Conditions for an energy difference from 2-RDM bounds: two C–C π bonds and one C–F σ bond of fluoroacetylene with its C2–F bond stretched to 1.50 Å

Fluoroacetylene (C₂HF, SMILES C#CF, with its heavy atoms numbered from the left), with its C2–F bond stretched from 1.28 to 1.50 Å. It lies along z. Bond lengths in Å: C1–C2 1.19. We keep 6 electrons in 6 localized RHF/cc-pVDZ orbitals, and freeze the other 16. Filled in the mean field: 1 = σ(C2–F), 2 = πx(C1–C2), 3 = πy(C1–C2). Empty: 4 = πx*(C1–C2), 5 = πy*(C1–C2), 6 = σ*(C2–F).

H = Σ h_pq E_pq + ½ Σ (pq|rs)(E_pq E_rs − δ_qr E_ps), where E_pq = a_p†a_q + b_p†b_q, and a and b annihilate up and down electrons. Our bounds are for this finite model, defined by these rounded integrals, with h_pq = h_qp, (pq|rs) = (qp|rs) = (rs|pq) and all others zero. All energies are in millihartree.
h11 = −3133, h22 = −2487, h33 = −2487, h44 = −2176, h55 = −2176, h66 = −2401, h16 = −170, h24 = 216, h35 = 216
(11|11) = 818, (11|22) = 333, (11|33) = 333, (11|44) = 370, (11|55) = 370, (11|66) = 705, (22|22) = 493, (22|33) = 452, (22|44) = 491, (22|55) = 455, (22|66) = 380, (33|33) = 493, (33|44) = 455, (33|55) = 491, (33|66) = 380, (44|44) = 517, (44|55) = 477, (44|66) = 417, (55|55) = 517, (55|66) = 417, (66|66) = 681
(12|12) = 9, (13|13) = 9, (14|14) = 16, (15|15) = 16, (16|16) = 205, (23|23) = 20, (24|24) = 136, (25|25) = 14, (26|26) = 17, (34|34) = 14, (35|35) = 136, (36|36) = 17, (45|45) = 20, (46|46) = 32, (56|56) = 32
(11|16) = −119, (11|24) = −107, (11|35) = −107, (22|16) = 78, (22|24) = −5, (22|35) = −4, (33|16) = 78, (33|24) = −4, (33|35) = −5, (44|16) = 82, (44|24) = −6, (44|35) = −5, (55|16) = 82, (55|24) = −5, (55|35) = −6, (66|16) = −34, (66|24) = −121, (66|35) = −121
(12|14) = −11, (12|26) = 12, (12|46) = −16, (13|15) = −11, (13|36) = 12, (13|56) = −16, (14|26) = −15, (14|46) = 21, (15|36) = −15, (15|56) = 21, (16|24) = −34, (16|35) = −34, (23|45) = 18, (24|35) = 109, (25|34) = 14, (26|46) = −22, (36|56) = −22

Let Δ be the energy of the lowest doublet with 7 electrons less that of the lowest singlet with 6, which is the energy of attaching an electron within these orbitals. The difference of two lower bounds only estimates Δ. A rigorous window takes each lower bound against the other state's upper bound, so its width is the sum of the two gaps. Which conditions narrow it? The variational 2-RDM (two-electron reduced density matrix) lower bound, or bootstrap, is a semidefinite program. Its unknowns are the one- and two-body moments (expectation values), and it minimizes ⟨H⟩ under conditions that the true state meets. The moments that it finds, the minimizer, need not be those of any state. They can be taken real, and averaged over spin rotations and the changes of orbitals' signs that leave H unchanged. For an open shell, averaging over rotations makes the program smaller but the bound weaker. We start with the sum rules ⟨N⟩ = 6, ⟨E_pq N⟩ = 6⟨E_pq⟩ and ⟨S²⟩ = 0 for the singlet, or ⟨N⟩ = 7, ⟨E_pq N⟩ = 7⟨E_pq⟩ and ⟨S²⟩ = ¾ for the doublet, and with ⟨O†O⟩ ≥ 0 for every O that removes two electrons (the P condition), adds two (Q) or moves one (G). At each step we try further conditions, going on to larger ones, up to a limit, if none gains much. We shortlist them by their results, and from that list keep for both states the cheapest that narrows the window at least half as much as the best. Where a cost differs between the states we give the larger.

For orbital 1, say, α1 = a1†a1, β1 = b1†b1, α1′ = 1 − α1, n1 = E11, m1 = 2 − n1, q1 = n1 − 1, S1 is its spin, and z1, s1 and d1 project on zero, single and double occupation. Numbers are computed in floating point unless they are called proved. Proved bounds are rounded outwards. Unproved energies and gains can be off by 1 in their last digit, as we round them so that they add up. Working uses the printed numbers, an expectation value given without working uses the unrounded moments, and a 0 may be a small number rounded.

The upper bounds come from trial states. Their main configurations are given as the number of electrons in each orbital, with their weights rounded down.
With 6 electrons, the lowest singlet eigenvector is at −10109.446, with 222000 92.7%, 211110 2.0%, 202200 1.5%, 220020 1.5%, 022002 1.3%, 112101 0.15%.
With 7 electrons, the lowest doublet eigenvector is at −9836.866, with 222001 89.7%, 212101 2.9%, 221011 2.9%, 211111 1.1%, 202201 0.97%, 220021 0.97%.
They put Δ at 272.580.

Step 1. P, Q and G leave gaps of 6.236 and 12.648. So the difference of the two lower bounds has an error of −6.412, and the window on Δ has width 18.884.

We look at the singlet. We show a few of the moments, rounded, in units of 10⁻⁴. We mostly pick ones that differ a lot from the trial state's, or that a test below depends on.
moment | meaning | trial state | minimizer
z1 | σ(C2–F) empty | 147 | 166
m1m2 | holes in σ(C2–F) times holes in πx(C1–C2) | 37 | 183
m1m3 | holes in σ(C2–F) times holes in πy(C1–C2) | 37 | 183
m1n4 | holes in σ(C2–F) times electrons in πx*(C1–C2) | 38 | 173
S1·S2 | spin correlation of σ(C2–F) and πx(C1–C2) | −12 | −27
E61² | a pair from σ(C2–F) to σ*(C2–F) | −2394 | −2507
E42E53 | electrons from πx(C1–C2) to πx*(C1–C2) and from πy(C1–C2) to πy*(C1–C2) | −2753 | −3062
Against the trial state, the minimizer changes the terms of H that move no electrons by +8.30. Among the others, it saves most on moving two electrons from πx(C1–C2) and πy(C1–C2) to πx*(C1–C2) and πy*(C1–C2) (−6.53), then a pair from σ(C2–F) to σ*(C2–F) (−2.32).
With K = n4 + n5 + n6 electrons excited, ⟨K(K − 1)⟩/⟨K⟩ would be 1 for double excitations alone. It is 1.13 in the trial state and 1.45 in the minimizer, whose excitations come in larger bunches.

To find the numbered tests, we scan thousands of simple inequalities at the minimizer, and pick a few that it breaks, favouring short ones with a large estimated gain.

(1) W = 3 S1·S2 + 2 S1·S3 vanishes unless σ(C2–F) has an unpaired electron. If only orbital 2 has one too, W ≥ −9/4, and if only 3 has, W ≥ −3/2. If both have, W is 5/4 in the quartet and −5/4 ± ½√7 in the doublets. So, rounding down, W ≥ −(21/8) s1.
⟨(21/8) s1 + 3 S1·S2 + 2 S1·S3⟩ = (21/8)(25) + 3(−27) + 2(−27) ≈ −69, which is impossible. The trial state gives 33.

We look at the doublet. The unit is now 10⁻³.
moment | meaning | trial state | minimizer
q6 | excess electrons in σ*(C2–F) | 5 | −87
s6 | σ*(C2–F) singly occupied | 993 | 902
m3n5 | holes in πy(C1–C2) times electrons in πy*(C1–C2) | 94 | 121
n5q6 | electrons in πy*(C1–C2) times excess electrons in σ*(C2–F) | 0 | −44
E61² | a pair from σ(C2–F) to σ*(C2–F) | 0 | −34
Against the trial state, the minimizer changes the terms of H that move no electrons by +12.26. Among the others, it saves most on moving a pair from σ(C2–F) to σ*(C2–F) (−6.94), then two electrons from πx(C1–C2) and πy(C1–C2) to πx*(C1–C2) and πy*(C1–C2) (−4.99), then a pair from πx(C1–C2) to πx*(C1–C2) (−4.88).

(2) An odd number of electrons in σ(C2–F) and σ*(C2–F) leaves a net spin. With Y = m1 + 2 m3 − 2 n5 − q6 and T = S1 + S6, Y + 2Tz is odd, so its square is at least 1, and averaging over rotations gives 3Y² + 4T² ≥ 3.
⟨Y²⟩ = ⟨1 + m1 + 4 m3 + 4 n5 + 2 z1 + 8 z3 + 8 d5 − s6 + 4 m1m3 − 4 m1n5 − 2 m1q6 − 8 m3n5 − 4 m3q6 + 4 n5q6⟩ = 1000 + 14 + 4(77) + 4(127) + 2(5) + 8(18) + 8(18) − 902 + 4(9) − 4(15) − 2(11) − 8(121) − 4(0) + 4(−44) = 36
⟨T²⟩ = ⟨¾ s1 + ¾ s6 + 2 S1·S6⟩ = ¾(5) + ¾(902) + 2(−2) ≈ 676
⟨3Y² + 4T² − 3⟩ = 3(36) + 4(676) − 3000 = −188, which is impossible. The trial state gives 37. Mixing in 188/225 ≈ 84% of the trial state would repair it, so alone it can close at most that much of the gap.

(3) X = n5 − m3, the electrons in πy(C1–C2) and πy*(C1–C2) less 2, takes integer values, so X² ≥ X.
⟨X⟩ = ⟨n5 − m3⟩ = 127 − 77 = 50
⟨X²⟩ = ⟨m3 + n5 + 2 z3 + 2 d5 − 2 m3n5⟩ = 77 + 127 + 2(18) + 2(18) − 2(121) = 34
⟨½X(X − 1)⟩ = ½(34) − ½(50) = −8, which is impossible. The trial state gives 1.5. So alone it can close at most 8/9.5 ≈ 84% of the gap.

Erdahl's T1 condition is ⟨O†O + OO†⟩ ≥ 0 for any sum O of products of three annihilators. The three-body terms cancel. T2 is like T1, but for products of a creator followed by two annihilators. T2′ extends T2 by letting each of its two squares add its own single annihilators, on any of the same orbitals, to O. Braces limit O to some orbitals. Three sets in braces give the orbitals for each of O's three factors. Doublet or quartet limits O to that spin. We can ask that a few orbitals have a positive reduced density matrix, with only the electron numbers and spins that the other orbitals can complete. Its higher moments are new unknowns, shared with any other condition on those orbitals.
A condition's cost is its number of Lagrange multipliers: one for an equation or inequality, and r(r + 1)/2 for each spin block with r rows, which makes 2034 for P, Q and G. Its gain is the rise in the bound when we add it and solve again.
To search for good orbitals for a type of condition, we estimate the gains of many choices for one state, solve with up to three of the most promising, and list the best for that state. Other candidates may just take the orbitals of a numbered test. In all we solve with 21 conditions, and list 13.
condition | cost | singlet's gain | doublet's gain | error | width
(2) alone | 1 | 0.000 | 0.540 | −5.872 | 18.344
(3) alone | 1 | 0.000 | 0.337 | −6.075 | 18.547
(3) for every choice of orbitals | 15 | 0.065 | 0.540 | −5.937 | 18.279
doublet T2 on {3,5}†{4}{2,4} | 21 | 0.143 | 0.021 | −6.534 | 18.720
T2′ on {3}†{2}{4} | 37 | 0.000 | 0.017 | −6.395 | 18.867
quartet T2 on {1,2,6} | 45 | 0.141 | 0.320 | −6.233 | 18.423
density matrix of {1,2,3} | 105 | 0.134 | 0.000 | −6.546 | 18.750
density matrix of {1,3,6} | 105 | 0.415 | 1.337 | −5.490 | 17.132
(1) for every choice of orbitals | 120 | 0.151 | 0.000 | −6.563 | 18.733
T2 on {2,3,4}†{5}{2,3,5} | 141 | 0.156 | 0.041 | −6.527 | 18.687
T1 on {1,3,5,6} | 220 | 1.422 | 2.653 | −5.181 | 14.809
density matrices of {1,2,6}, {1,3,6} and {1,4,6} | 315 | 0.790 | 2.224 | −4.978 | 15.870
T2′ on {2,3}†{2,3}{4,5} | 336 | 0.545 | 0.097 | −6.860 | 18.242
We keep T1 on {1,3,5,6}, and the gaps become 4.814 and 9.995.

Step 2. The doublet has the larger gap. The unit is now 10⁻⁴.
moment | meaning | trial state | minimizer
q6 | excess electrons in σ*(C2–F) | 47 | −742
s6 | σ*(C2–F) singly occupied | 9930 | 9101
z1 | σ(C2–F) empty | 3 | 37
n5q6 | electrons in πy*(C1–C2) times excess electrons in σ*(C2–F) | 0 | −583
E61² | a pair from σ(C2–F) to σ*(C2–F) | 0 | −282

The negative eigenvalues of the whole T1 matrix, over spin orbitals, add up to −1178 in those units, with most weight on products of the orbitals 246 (22%), 345 (17%), 256 (10%) and 346 (8%). Those of T2 add up to −3512, led by 2†15 (7%), 2†24 (6%), 2†34 (5%) and 3†34 (5%).

(4) An odd number of electrons in σ(C2–F), πy(C1–C2), πy*(C1–C2) and σ*(C2–F) leaves a net spin. With Y = m1 + m3 − n5 − q6 and T = S1 + S3 + S5 + S6, Y + 2Tz is odd, so 3Y² + 4T² ≥ 3.
⟨Y²⟩ = ⟨1 + m1 + m3 + n5 + 2 z1 + 2 z3 + 2 d5 − s6 + 2 m1m3 − 2 m1n5 − 2 m1q6 − 2 m3n5 − 2 m3q6 + 2 n5q6⟩ = 10000 + 120 + 768 + 1178 + 2(37) + 2(169) + 2(219) − 9101 + 2(45) − 2(149) − 2(86) − 2(1162) − 2(−269) + 2(−583) = 483
⟨T²⟩ = ⟨¾ s1 + ¾ s3 + ¾ s5 + ¾ s6 + 2 S1·S3 + 2 S1·S5 + 2 S1·S6 + 2 S3·S5 + 2 S3·S6 + 2 S5·S6⟩ = ¾(46) + ¾(430) + ¾(740) + ¾(9101) + 2(−32) + 2(5) + 2(−17) + 2(−255) + 2(65) + 2(−163) ≈ 6944
⟨3Y² + 4T² − 3⟩ = 3(483) + 4(6944) − 30000 = −775, which is impossible. The trial state gives 270. So alone it can close at most 775/1045 ≈ 74% of the gap.

(5) This tests the amplitude for moving an electron from σ(C2–F) to σ*(C2–F) with the T2 operators u = b1†a1a6 and v = b6†a1a6, writing (u,v) for ⟨u†v + vu†⟩.
(u,u) = ⟨α1β1′α6 + α1′β1α6′⟩ = ⟨½ m1 − z1 + ⅔ S1·S6⟩ = ½(120) − 37 + ⅔(−17) ≈ 11.7
(v,v) = ⟨α1α6β6′ + α1′α6′β6⟩ = ⟨½ s6 + ⅔ S1·S6⟩ = ½(9101) + ⅔(−17) ≈ 4539
(u,v) = ⟨b6†b1α1′ − b6†b1α6⟩ = ⟨−½ E61n6 + ½ E61m1⟩ = −½(685) + ½(1) = −342
For O = 14u + v, (O,O) = 196(11.7) + 4539 + 28(−342) ≈ −2744, which is impossible. The trial state gives 2422.

We solve with 24 conditions, and list 10. From a long list like this one we also drop some at random, but never the best of all for that state.
condition | cost | singlet's gain | doublet's gain | error | width
(4) alone | 1 | 0.000 | 0.349 | −4.832 | 14.460
(5) with any coefficients | 3 | 0.000 | 0.240 | −4.941 | 14.569
T2 on {1,6} | 39 | 0.000 | 0.240 | −4.941 | 14.569
density matrix of {1,2,6} | 105 | 0.497 | 1.127 | −4.551 | 13.185
quartet T2 on {1,2,4,6} | 300 | 0.973 | 1.099 | −5.055 | 12.737
T2′ on {2,3}†{2,4}{3,5} | 336 | 0.022 | 0.211 | −4.992 | 14.576
density matrices of {1,2,6}, {1,3,6}, {1,4,6} and {1,5,6} | 420 | 0.903 | 1.601 | −4.483 | 12.305
T2′ on {2,3}†{4,5}{2,3,4} | 520 | 0.334 | 0.613 | −4.902 | 13.862
density matrix of {1,2,4,6} | 860 | 2.156 | 4.801 | −2.536 | 7.852
T1 on {1,2,4,5,6} | 875 | 1.808 | 2.610 | −4.379 | 10.391
We keep the density matrix of {1,2,4,6}, and the gaps become 2.658 and 5.194.

Step 3. The doublet has the larger gap.
moment | meaning | trial state | minimizer
q6 | excess electrons in σ*(C2–F) | 47 | −346
s6 | σ*(C2–F) singly occupied | 9930 | 9514
n5q6 | electrons in πy*(C1–C2) times excess electrons in σ*(C2–F) | 0 | −399
E53² | a pair from πy(C1–C2) to πy*(C1–C2) | −2070 | −2254
E52E43 | electrons from πx(C1–C2) to πy*(C1–C2) and from πy(C1–C2) to πx*(C1–C2) | 410 | 217

We solve with 27 conditions, and list 11.
condition | cost | singlet's gain | doublet's gain | error | width
doublet T2 on {2,3}†{3,5}{2,4,5} | 253 | 0.141 | 0.135 | −2.542 | 7.576
quartet T2 on {1,3,5,6} | 300 | 0.000 | 0.112 | −2.424 | 7.740
T2′ on {2,3,4}†{2,4}{3,5} | 606 | 0.055 | 0.336 | −2.255 | 7.461
T2′ on {3,4,5} | 606 | 0.081 | 0.077 | −2.540 | 7.694
T2′ on {2,3,4,5}†{5}{2,3,4,5} | 744 | 0.202 | 0.158 | −2.580 | 7.492
T2 on {2,3,4}†{3,5}{2,3,4,5} | 786 | 0.205 | 0.292 | −2.449 | 7.355
density matrix of {2,3,4,5} | 860 | 1.018 | 2.545 | −1.009 | 4.289
T1 on {2,3,4,5,6} | 875 | 0.359 | 0.633 | −2.262 | 6.860
T2 on {2,3,4,5}†{2,4,5}{2,3,4,5} | 2130 | 0.373 | 0.816 | −2.093 | 6.663
all of T1 | 2695 | 0.773 | 1.077 | −2.232 | 6.002
T2′ on {1,2,3,4,5}†{2,3,5}{1,2,3,4,5,6} | 12708 | 1.281 | 1.244 | −2.573 | 5.327
We keep the density matrix of {2,3,4,5}, and the gaps become 1.640 and 2.649.

Step 4. The doublet has the larger gap.
moment | meaning | trial state | minimizer
q6 | excess electrons in σ*(C2–F) | 47 | −52
s6 | σ*(C2–F) singly occupied | 9930 | 9809
n5q6 | electrons in πy*(C1–C2) times excess electrons in σ*(C2–F) | 0 | −84
E52E43 | electrons from πx(C1–C2) to πy*(C1–C2) and from πy(C1–C2) to πx*(C1–C2) | 410 | 348
E61E53 | electrons from σ(C2–F) to σ*(C2–F) and from πy(C1–C2) to πy*(C1–C2) | 412 | 675

We solve with 6 conditions, and list 5.
condition | cost | singlet's gain | doublet's gain | error | width
quartet T1 | 210 | 0.074 | 0.004 | −1.079 | 4.211
density matrix of {1,3,5,6} | 860 | 0.675 | 1.044 | −0.640 | 2.570
T2 on {1,3,5,6}†{1,3,5}{3,5,6} | 1896 | 0.045 | 0.150 | −0.904 | 4.094
doublet T2 on {1,3,5,6} | 2080 | 0.168 | 0.048 | −1.129 | 4.073
quartet T2 | 4095 | 0.536 | 0.216 | −1.329 | 3.537
We keep the density matrix of {1,3,5,6}, and the gaps become 0.965 and 1.605.

In one more step we find no promising test that differs much from the earlier ones. We solve with 6 conditions, but the one that we would keep narrows the window by only 13%. We stop without it.

For comparison, P, Q and G would leave 2.007 and 5.750 with all of T1 at a cost of 2695, or 0.602 and 1.204 with all of T2′ at a cost of 30201.

For the member of the multiplet with Sz = S, which S₊ annihilates, instead of the average over rotations, P, Q and G alone would cost 5772 and leave an energy gap of 5.009 for the doublet.

For the conditions that we kept, the Lagrange multipliers write H as a constant plus terms with nonnegative expectation values (a sum-of-squares certificate, too long to print). Rounding them and the trial states, checking in exact arithmetic and rounding the result outwards proves −10110.412 ≤ E(singlet) ≤ −10109.446 and −9838.472 ≤ E(doublet) ≤ −9836.865.
So 270.974 ≤ Δ ≤ 273.547.